Is there a gap in a qubit chain with the moves 010 ↔ 100 and 011 ↔ 101?

Each site of an infinite chain has the states |0⟩, |1⟩, and H = Σhᵢ, where hᵢ acts on 3 consecutive sites as P₁ + P₂ + P₃, with orthogonal projectors on
P₁: 3|010⟩ − 2|100⟩
P₂: |011⟩ − 2|101⟩
P₃: the span of |001⟩, |110⟩
Bound Δ, the infimum of the positive spectrum over all finite defects and domain walls between zero-energy states.

All bounds are rounded outwards (lower ones down, upper ones up). The percentage width comes from the printed bounds, as does the percentage after “at least”, which is rounded down.

The moves conserve the count N(1). Up to period 3, the repeating patterns on which no term acts are 0 and 1.

Upper bounds. H maps a finite defect in such patterns only to other shapes and positions of it, and any positive level among these is at least Δ (z is the Bloch phase per step, tried at ±1). A search of hundreds of defects for low levels gave these examples:
- …111 0 111… only hops, in steps of 1. On it 5H = 10 − 2z − 2z⁻¹. At z = 1 this is 6/5.
- …000 1 000… only hops, in steps of 1. On it 13H = 26 − 6z − 6z⁻¹. At z = 1 this is 14/13.

On 4 sites, h₁+h₂ splits the strings on which it acts into connected classes:
0001 (and 1 more with this spectrum): 1
0010 0100 1000: [[22,−6,0], [−6,13,−6], [0,−6,4]]/13, characteristic polynomial (x − 1)(169x² − 338x + 16), eigenvalues (13 − 3√17)/13, 1, (13 + 3√17)/13
0011 0101 1001 (and 1 more with this spectrum): [[78,−26,0], [−26,97,−30], [0,−30,85]]/65, characteristic polynomial (x − 2)(65x² − 130x + 61), eigenvalues (65 − 2√65)/65, (65 + 2√65)/65, 2
0111 1011 1101: [[1,−2,0], [−2,5,−2], [0,−2,9]]/5, characteristic polynomial (x − 1)(25x² − 50x + 1), eigenvalues (5 − 2√6)/5, 1, (5 + 2√6)/5

On 5 sites, h₁+h₂+h₃ has these lowest classes:
00001 (and 1 more with this spectrum): 1
00010 00100 01000 10000: [[22,−6,0,0], [−6,26,−6,0], [0,−6,13,−6], [0,0,−6,4]]/13, characteristic polynomial (x − 1)(169x³ − 676x² + 656x − 32), eigenvalues 0.0515, 1, 1.51, 2.44
00011 00101 01001 10001: [[78,−26,0,0], [−26,162,−30,0], [0,−30,130,−30], [0,0,−30,85]]/65, characteristic polynomial (x − 1)(x − 2)(845x² − 3380x + 2732), eigenvalues 1, 1.12, 2, 2.88
00110 01010 01100 10010 10100 11000: [[143,−26,0,0,0,0], [−26,142,−30,−30,0,0], [0,−30,98,0,−26,0], [0,−30,0,130,−30,0], [0,0,−26,−30,117,−30], [0,0,0,0,−30,85]]/65, eigenvalues 0.780, 1.24, 1.76, 1.91, …
00111 01011 01101 10011 10101 11001: [[78,−26,0,0,0,0], [−26,110,−26,−30,0,0], [0,−26,130,0,−26,0], [0,−30,0,98,−26,0], [0,0,−26,−26,149,−30], [0,0,0,0,−30,150]]/65, eigenvalues 0.767, 1.22, 1.78, 1.88, …
01111 10111 11011 11101: [[1,−2,0,0], [−2,5,−2,0], [0,−2,10,−2], [0,0,−2,9]]/5, characteristic polynomial (x − 1)(25x³ − 100x² + 97x − 2), eigenvalues 0.0211, 1, 1.59, 2.39

A short certificate, checked exactly, is M = 0.14{h₁,h₂} + 0.86{h₂,h₃} + {h₁,h₃} + ΣᵢΣ_P aᵢ(P) Pᵢ ≥ 0, where h = ΣP:
projector | a₁, a₂, a₃ | 1 − Σa
P₁ | 0.3, 0.6, −0.83 | 0.93
P₂ | 0.1, 0.9, −0.93 | 0.93
P₃ | 0.01, 0.05, 0.01 | 0.93
The anticommutators have total weight 1 at each distance up to 2, as in H², and farther terms commute and have products ≥ 0. So the translates of M add up to at most H² − 0.93H, and Δ ≥ 0.93.

Lower bounds. Let εₘ be the least nonzero level of m consecutive terms with open ends. Terms more than 2 apart commute, so their products are ≥ 0, and ‖h‖ ≤ 1. Squaring the block and adding its translates, as Knabe did, then gives Δ ≥ (mεₘ − 2²)/(m − 2), which no length below makes positive. More flexibly, a semidefinite program makes Σᵢⱼhᵢhⱼ/(m − |i − j|) − γΣhᵢ/m + Y⊗1 − 1⊗Y ≥ 0 on the block, where Y acts on the excited states of m − 1 terms, within each class of strings that they connect. Over all translates Y cancels and only distant products are missing, so H² ≥ γH and Δ ≥ γ.
m | largest matrix | εₘ ≥ | in the class of | unknowns in Y | γ | seconds
3 | 6 | 0.0210 | 01111 | 26 | 1.018 | 0.05
4 | 10 | 0.0211 | 011111 | 84 | 1.07692 | 0.06
5 | 20 | 0.0211 | 0111111 | – | not run | 0.01
6 | 35 | 0.0211 | 01111111 | – | not run | 0.02
7 | 70 | 0.0211 | 011111111 | – | not run | 0.04
8 | 126 | 0.0211 | 0111111111 | – | not run | 0.09
9 | 252 | 0.0211 | 01111111111 | – | not run | 0.2

What mattered at m = 4. Each version of that inequality is limited by a worst block state (uncertified), whose products at distance 0, 1, … add up to about the best γ, in units of its energy. With Y = 0 it has 43, 55, 2, <1% of its energy on successive terms, whereas Y forces equal shares.
version | % of its energy in the leading parts of h | products by distance | γ
Y = 0 | P₂: 64, P₃: 36 | 1.000, −1.388, 0.133, ≈0 | none
no products beyond distance 2 | P₃: 93, P₁: 4, P₂: 3 | 1.000, 0.137, −0.107 | 1.029
full | P₃: 93, P₁: 7 | 1.000, 0.363, −0.286, ≈0 | 1.07692

So 1.07692 ≤ Δ ≤ 14/13, a width of under 0.001% of the upper bound. The level ε₉ ≤ 0.0212, with 44, 54, 2, <1, ≈0, ≈0, ≈0, ≈0, ≈0% of its energy on successive terms, lies at least 98% below Δ: the ends put it inside the bulk gap.